A ferromagnet with one antiferromagnetic bond on a graph of eight sites and twelve bonds

For spins ½, Dᵢⱼ = 1/4 − Sᵢ·Sⱼ projects a pair on its singlet. Up to which K is the polarized state, of energy 0, a ground state?
  (a) H = 2D₁₂ + 2D₁₃ + D₂₃ + D₂₄ + 2D₂₅ + D₃₆ + 2D₃₇ + D₄₇ + D₅₆ + D₅₇ + 2D₇₈ − K·D₅₈
  (b) H = D₁₂ + D₁₃ + 2D₂₃ + D₂₄ + 3D₂₅ + 3D₃₇ + D₄₇ + D₅₆ + 2D₅₇ + D₅₈ + D₇₈ − K·D₃₆
  (c) H = 3D₁₂ + 3D₁₃ + 4D₂₄ + D₂₅ + 4D₃₆ + D₃₇ + 4D₄₇ + 4D₅₆ + 3D₅₇ + 3D₅₈ + 3D₇₈ − K·D₂₃
  (d) H = D₁₂ + D₁₃ + D₂₃ + D₂₄ + D₃₆ + D₃₇ + D₄₇ + D₅₆ + D₅₇ + D₅₈ + D₇₈ − K·D₂₅

Bounds are rounded outwards (lower ones down, upper ones up).

(a) By the octopus inequality of Caputo, Liggett and Richthammer, a star of positive couplings obeys Σᵢ JᵢDₖᵢ ≥ Σ JᵢJⱼDᵢⱼ/ΣJ, summed over the pairs of its ends, just as a star of conductances equals a mesh. Remove sites 1, 4, 6, 2, 3 and 7 in turn:
  2D₁₂ + 2D₁₃ ≥ D₂₃, making 2D₂₃
  D₂₄ + D₄₇ ≥ (1/2)D₂₇
  D₃₆ + D₅₆ ≥ (1/2)D₃₅
  2D₂₃ + 2D₂₅ + (1/2)D₂₇ ≥ (8/9)D₃₅ + (2/9)D₃₇ + (2/9)D₅₇, making (25/18)D₃₅, (20/9)D₃₇ and (11/9)D₅₇
  (25/18)D₃₅ + (20/9)D₃₇ ≥ (100/117)D₅₇, making (27/13)D₅₇
  (27/13)D₅₇ + 2D₇₈ ≥ (54/53)D₅₈
So H ≥ (54/53 − K)D₅₈, whatever the number of flipped spins.

One flipped spin with amplitudes cᵢ has 2⟨ψ|Dᵢⱼ|ψ⟩ = (cᵢ − cⱼ)². Take the network's voltages, in reverse order: c₅ = 53, c₈ = 0,
  c₇ = (27c₅ + 26c₈)/53 = 27
  c₃ = (8c₇ + 5c₅)/13 = 37
  c₂ = (4c₃ + 4c₅ + c₇)/9 = 43
  c₆ = (c₃ + c₅)/2 = 45
  c₄ = (c₂ + c₇)/2 = 35
  c₁ = (c₂ + c₃)/2 = 40
Then 2⟨ψ|H|ψ⟩ = 2·3² + 2·3² + 6² + 8² + 2·10² + 8² + 2·10² + 8² + 8² + 26² + 2·27² − 53²K = 2862 − 2809K. The threshold is exactly K = 54/53 ≈ 1.0189.

Subtracting the mean of c leaves this unchanged, and makes the squared norm 11606 − 280²/8 = 1806. At K = 2, then, the ground-state energy is at least 54/53 − 2 = −52/53 ≥ −0.9812 and at most (2862 − 5618)/(2·1806) = −689/903 ≤ −0.7630. Numerically (uncertified) it is −0.828.

(b) Remove sites 1, 4, 8, 2, 7 and 5 in turn:
  D₁₂ + D₁₃ ≥ (1/2)D₂₃, making (5/2)D₂₃
  D₂₄ + D₄₇ ≥ (1/2)D₂₇
  D₅₈ + D₇₈ ≥ (1/2)D₅₇, making (5/2)D₅₇
  (5/2)D₂₃ + 3D₂₅ + (1/2)D₂₇ ≥ (5/4)D₃₅ + (5/24)D₃₇ + (1/4)D₅₇, making (77/24)D₃₇ and (11/4)D₅₇
  (77/24)D₃₇ + (11/4)D₅₇ ≥ (77/52)D₃₅, making (71/26)D₃₅
  (71/26)D₃₅ + D₅₆ ≥ (71/97)D₃₆
So H ≥ (71/97 − K)D₃₆.

The voltages are c₃ = 97, c₆ = 0,
  c₅ = (26c₆ + 71c₃)/97 = 71
  c₇ = (7c₃ + 6c₅)/13 = 85
  c₂ = (5c₃ + 6c₅ + c₇)/12 = 83
  c₈ = (c₅ + c₇)/2 = 78
  c₄ = (c₂ + c₇)/2 = 84
  c₁ = (c₂ + c₃)/2 = 90
Then 2⟨ψ|H|ψ⟩ = 7² + 7² + 2·14² + 1² + 3·12² + 3·12² + 1² + 71² + 2·14² + 7² + 7² − 97²K = 6887 − 9409K. The threshold is exactly K = 71/97 ≈ 0.7320.

The squared norm becomes 49804 − 588²/8 = 6586. At K = 1, then, the ground-state energy is at least 71/97 − 1 = −26/97 ≥ −0.2681 and at most (6887 − 9409)/(2·6586) = −1261/6586 ≤ −0.1914. Numerically it is −0.197.

(c) Remove sites 1, 4, 6, 8, 5 and 7 in turn:
  3D₁₂ + 3D₁₃ ≥ (3/2)D₂₃
  4D₂₄ + 4D₄₇ ≥ 2D₂₇
  4D₃₆ + 4D₅₆ ≥ 2D₃₅
  3D₅₈ + 3D₇₈ ≥ (3/2)D₅₇, making (9/2)D₅₇
  D₂₅ + 2D₃₅ + (9/2)D₅₇ ≥ (4/15)D₂₃ + (3/5)D₂₇ + (6/5)D₃₇, making (53/30)D₂₃, (13/5)D₂₇ and (11/5)D₃₇
  (13/5)D₂₇ + (11/5)D₃₇ ≥ (143/120)D₂₃, making (71/24)D₂₃
So H ≥ (71/24 − K)D₂₃.

The voltages are c₂ = 48, c₃ = 0,
  c₇ = (11c₃ + 13c₂)/24 = 26
  c₅ = (2c₂ + 9c₇ + 4c₃)/15 = 22
  c₈ = (c₅ + c₇)/2 = 24
  c₆ = (c₃ + c₅)/2 = 11
  c₄ = (c₂ + c₇)/2 = 37
  c₁ = (c₂ + c₃)/2 = 24
Then 2⟨ψ|H|ψ⟩ = 3·24² + 3·24² + 4·11² + 26² + 4·11² + 26² + 4·11² + 4·11² + 3·4² + 3·2² + 3·2² − 48²K = 6816 − 2304K. The threshold is exactly K = 71/24 ≈ 2.9583.

The squared norm becomes 6106 − 192²/8 = 1498. At K = 3, then, the ground-state energy is at least 71/24 − 3 = −1/24 ≥ −0.0417 and at most (6816 − 6912)/(2·1498) = −24/749 ≤ −0.0320. Numerically it is −0.0321.

(d) Remove sites 1, 4, 6, 8, 3 and 7 in turn:
  D₁₂ + D₁₃ ≥ (1/2)D₂₃, making (3/2)D₂₃
  D₂₄ + D₄₇ ≥ (1/2)D₂₇
  D₃₆ + D₅₆ ≥ (1/2)D₃₅
  D₅₈ + D₇₈ ≥ (1/2)D₅₇, making (3/2)D₅₇
  (3/2)D₂₃ + (1/2)D₃₅ + D₃₇ ≥ (1/4)D₂₅ + (1/2)D₂₇ + (1/6)D₅₇, making D₂₇ and (5/3)D₅₇
  D₂₇ + (5/3)D₅₇ ≥ (5/8)D₂₅, making (7/8)D₂₅
So H ≥ (7/8 − K)D₂₅.

The voltages are c₂ = 16, c₅ = 0,
  c₇ = (5c₅ + 3c₂)/8 = 6
  c₃ = (3c₂ + 2c₇ + c₅)/6 = 10
  c₈ = (c₅ + c₇)/2 = 3
  c₆ = (c₃ + c₅)/2 = 5
  c₄ = (c₂ + c₇)/2 = 11
  c₁ = (c₂ + c₃)/2 = 13
Then 2⟨ψ|H|ψ⟩ = 3² + 3² + 6² + 5² + 5² + 4² + 5² + 5² + 6² + 3² + 3² − 16²K = 224 − 256K. The threshold is exactly K = 7/8 = 0.875.

The squared norm becomes 716 − 64²/8 = 204. At K = 1, then, the ground-state energy is at least 7/8 − 1 = −1/8 = −0.125 and at most (224 − 256)/(2·204) = −4/51 ≤ −0.0784. Numerically it is −0.081.